Casimir bounds for Mn₉ as a strip of 7 edge-sharing triangles

Sites 1, 9 are Mn³⁺ (s = 2); sites 2, 8 are Mn²⁺ (s = 5/2); sites 3…7 are Mn⁴⁺ (s = 3/2). H = Σ J Sᵢ·Sⱼ over 15 bonds (model values, cm⁻¹):
J = 60 on 1–3, 7–9
J = 20 on 3–4, 4–5, 5–6, 6–7
J = 10 on 1–2, 3–5, 4–6, 5–7, 8–9
J = −4 on 2–3, 2–4, 6–8, 7–8
Bound E₀, the lowest of its 921,600 energies, by splitting H into solvable pieces.

Bounds are rounded outwards (lower ones down, upper ones up). Gaps, the slack and its shares come from the printed numbers.

If H is a sum of pieces, E₀ is at least the sum of their lowest eigenvalues. S(A) sums the spins on the sites A, so S(A)² = Σ s(s+1) + 2Σ Sᵢ·Sⱼ. Two such spins of sizes a and b, coupled to c (written a ⊗ b → c), have S(A)·S(B) = [c(c+1) − a(a+1) − b(b+1)]/2. Images are under (1 9)(2 8)(3 7)(4 6).

Minimizing each bond, E₀ ≥ −2×10×2×(5/2 + 1) − 2×60×(3/2)×(2 + 1) − 4×4×(3/2)×(5/2) − 4×20×(3/2)×(3/2 + 1) − 3×10×(3/2)×(3/2 + 1) = −1152.5. That would need S₅·S(3,4,6,7) = −4×3.75 = −15, below its minimum −10.5.

A star is a site with some of its neighbours. A linear program shares the couplings among stars:
  10 S₃·S(1,4,5) ≥ −10×(3/2)×(5 + 1) = −90; likewise S₇·S(5,6,9)
  10 S₁·S(2,3) ≥ −10×2×(4 + 1) = −100; likewise S₉·S(7,8)
  10 S₃·S(1,4) ≥ −10×(3/2)×(7/2 + 1) = −67.5; likewise S₇·S(6,9)
  5 S₄·S(5,6) ≥ −5×(3/2)×(3 + 1) = −30; likewise S₆·S(4,5)
  15 S₅·S(4,6) ≥ −15×(3/2)×(3 + 1) = −90
  30 S₁·S₃ ≥ −30×(3/2)×(2 + 1) = −135; likewise S₇·S₉
  −4 S₂·S₃ ≥ −4×(5/2)×(3/2) = −15; likewise S₇·S₈
  −4 S₂·S₄ ≥ −4×(5/2)×(3/2) = −15; likewise S₆·S₈
Pairs in several pieces get their full J: 30 + 3×10 = 60 on 1–3; 2×10 = 20 on 3–4; 15 + 5 = 20 on 4–5; 2×5 = 10 on 4–6 (and pairs equivalent by symmetry). So E₀ ≥ −2×90 − 2×100 − 2×67.5 − 2×30 − 90 − 2×135 − 2×15 − 2×15 = −995. No weights do better: ⟨Sᵢ·Sⱼ⟩ = −5.5 on 1–2, 8–9; −4.5 on 1–3, 7–9; 3.75 on 2–3, 2–4, 6–8, 7–8; −2.25 on 3–4, 3–5, 5–7, 6–7; −3 on 4–5, 4–6, 5–6 obeys all such inequalities at this energy. But it makes S(4,5,6)² = 11.25 + 2×(−3×3) = −6.75, below its minimum 0.75.

Adding triangles:
  10 S₁·S(2,3) ≥ −10×2×(4 + 1) = −100; likewise S₉·S(7,8)
  10 S₃·S(1,4) ≥ −10×(3/2)×(7/2 + 1) = −67.5; likewise S₇·S(6,9)
  5 S(3,4,5)² ≥ 5×(1/2)×(3/2) = 3.75; likewise S(5,6,7)²
  5 S(4,5,6)² ≥ 5×(1/2)×(3/2) = 3.75
  40 S₁·S₃ ≥ −40×(3/2)×(2 + 1) = −180; likewise S₇·S₉
  −4 S₂·S₃ ≥ −4×(5/2)×(3/2) = −15; likewise S₇·S₈
  −4 S₂·S₄ ≥ −4×(5/2)×(3/2) = −15; likewise S₆·S₈
Pairs in several pieces get their full J: 40 + 2×10 = 60 on 1–3; 2×10 = 20 on 3–4, 4–5 (and pairs equivalent by symmetry). Subtract the squares' s(s+1) terms, 45×3.75 = 168.75. So E₀ ≥ −2×100 − 2×67.5 + 2×3.75 + 3.75 − 2×180 − 2×15 − 2×15 − 168.75 = −912.5. Bicliques such as S(1,4)·S(2,3) gain nothing.

S(A)², S(B)² and S(A)·S(B) commute, so mixed pieces are solvable too, bonded or not:
  −2 S₂·S(3,4,5,6) + 2.5 S(3,4,5,6)² is least at 5/2 ⊗ 1 → 7/2: −2×2.5 + 2.5×2 = 0 [2 images]
  10 S₃·S(1,4,5) + 2 S(1,4,5)² is least at 3/2 ⊗ 3 → 3/2: 10×(−6) + 2×12 = −36 [2 images]
  −5 S₃·S(2,5,6) + S(2,5,6)² is least at 3/2 ⊗ 7/2 → 5: −5×5.25 + 15.75 = −10.5 [2 images]
  10 S₁·S(2,3) + 2.5 S(2,3)² is least at 2 ⊗ 4 → 2: 10×(−10) + 2.5×20 = −50 [2 images]
  −4 S₁·S(4,5) + 2 S(4,5)² is least at 2 ⊗ 2 → 4: −4×4 + 2×6 = −4 [2 images]
  −2 S₂·S(3,4) + 2.5 S(3,4)² is least at 5/2 ⊗ 1 → 7/2: −2×2.5 + 2.5×2 = 0 [2 images]
  40 S₁·S₃ ≥ −40×(3/2)×(2 + 1) = −180; likewise S₇·S₉
Pairs in several pieces get their full J: 40 + 2×10 = 60 on 1–3; 4 − 4 = 0 on 1–4, 1–5; 5 − 2×2 − 5 = −4 on 2–3; −2×2 = −4 on 2–4; 2 − 2 = 0 on 2–5, 2–6; 10 + 2×5 = 20 on 3–4; 10 + 5 − 5 = 10 on 3–5; 5 − 5 = 0 on 3–6; 2×5 + 2×4 + 2 = 20 on 4–5; 2×5 = 10 on 4–6 (and pairs equivalent by symmetry). Subtract the squares' s(s+1) terms, 7×8.75 + 55×3.75 + 4×6 = 291.5. So E₀ ≥ −2×36 − 2×10.5 − 2×50 − 2×4 − 2×180 − 291.5 = −852.5.

Any state's mean energy bounds E₀ from above. A collinear state with 2, 3, 5, 7, 8 down frustrates 2–4, 3–5, 4–6, 5–7, 6–8 and gives −2×180 − 2×50 − 4×45 − 2×15 + 2×15 + 3×22.5 = −572.5. In a coupled state Sᵢ acts as gᵢS(A) (projection theorem), with g = 1 at first. Joining A to B adds the energy K times the product S(A)·S(B), where K = Σ J gᵢgⱼ over the bonds between them:
  S₅ with S₆, 3/2 ⊗ 3/2 → 1: product (2 − 3.75 − 3.75)/2 = −2.75, K = 20, energy −55; g scales by 1/2 and 1/2.
  S₄ with S(5,6), 3/2 ⊗ 1 → 1/2: product (0.75 − 3.75 − 2)/2 = −2.5, K = 20×(1/2) + 10×(1/2) = 15, energy −37.5; g scales by (3.75 − 2.5)/0.75 = 5/3 and −2/3.
  S₇ with S₉, 3/2 ⊗ 2 → 1/2: product (0.75 − 3.75 − 6)/2 = −4.5, K = 60, energy −270; g scales by (3.75 − 4.5)/0.75 = −1 and 2.
  S₁ with S(4,5,6), 2 ⊗ 1/2 → 5/2: product (8.75 − 6 − 0.75)/2 = 1, K = 0, energy 0; g scales by (6 + 1)/8.75 = 4/5 and 1/5.
  S(1,4,5,6) with S₃, 5/2 ⊗ 3/2 → 1: product (2 − 8.75 − 3.75)/2 = −5.25, K = 60×(4/5) + 20×(1/3) + 10×(−1/15) = 54, energy −283.5; g scales by (8.75 − 5.25)/2 = 7/4 and −3/4.
  S(7,9) with S₈, 1/2 ⊗ 5/2 → 2: product (6 − 0.75 − 8.75)/2 = −1.75, K = −4×(−1) + 10×2 = 24, energy −42; g scales by (0.75 − 1.75)/6 = −1/6 and 7/6.
  S(1,3,4,5,6) with S₂, 1 ⊗ 5/2 → 3/2: product (3.75 − 2 − 8.75)/2 = −3.5, K = 10×(7/5) − 4×(−3/4) − 4×(7/12) = 44/3, energy −154/3; g scales by (2 − 3.5)/3.75 = −2/5 and 7/5.
  S(1…6) with S(7,8,9), 3/2 ⊗ 2 → 1/2: product (0.75 − 3.75 − 6)/2 = −4.5, K = 10×(7/150)×(1/6) + 20×(7/150)×(1/6) − 4×(7/150)×(7/6) = 7/450, energy −0.07.
So E₀ ≤ −55 − 37.5 − 270 − 283.5 − 42 − 154/3 − 0.07 < −739.40, with S = 1/2.

method | certified E₀ | relative gap to −775.42
15 bonds | ≥ −1152.50 | 49%
+ 65 stars | ≥ −995.00 | 28%
+ 7 triangles | ≥ −912.50 | 18%
+ 6 bicliques | ≥ −912.50 | 18%
14 pieces as above | ≥ −852.50 | 9.9%
best mixed pieces found (0.7 s) | ≥ −844.90 | 9.0%
SDP, ⟨O†O⟩ ≥ 0 for O linear in the spins (20 moments, <0.1 s) | ≥ −951.06 | 23%
SDP, O quadratic (366 moments, 0.3 s) | ≥ −782.40 | 0.90%
collinear | ≤ −572.50 | 26%
coupled | ≤ −739.40 | 4.6%
matrix-product state (80 multiplets kept, S = 5/2, 2 s) | ≤ −775.42 | 0

Uncertified ⟨Sᵢ·Sⱼ⟩, averaged over images, in the matrix-product state (coupled state in brackets): −5.25 (−4.20) on 1–2, −4.20 (−4.35) on 1–3, 3.16 (2.19) on 2–3, −1.49 (−1.14) on 2–4, −1.46 (−0.89) on 3–4, −0.23 (0.16) on 3–5, −2.15 (−2.00) on 4–5, −0.44 (−1.25) on 4–6. The last split's slack, −775.42 + 852.5 = 77.08, divides among its pieces by how far their means in that state (from unrounded correlations) exceed their minima:
piece | mean | minimum | share with images
40 S₁·S₃ | −167.9 | −180 | 31%
−2 S₂·S(3,4) + 2.5 S(3,4)² | 8.1 | 0 | 21%
−2 S₂·S(3,4,5,6) + 2.5 S(3,4,5,6)² | 5.2 | 0 | 13%
−5 S₃·S(2,5,6) + S(2,5,6)² | −5.9 | −10.5 | 12%
10 S₃·S(1,4,5) + 2 S(1,4,5)² | −32.8 | −36 | 8%
−4 S₁·S(4,5) + 2 S(4,5)² | −1.3 | −4 | 7%
10 S₁·S(2,3) + 2.5 S(2,3)² | −47.4 | −50 | 7%
Rounding makes the shares total 99%.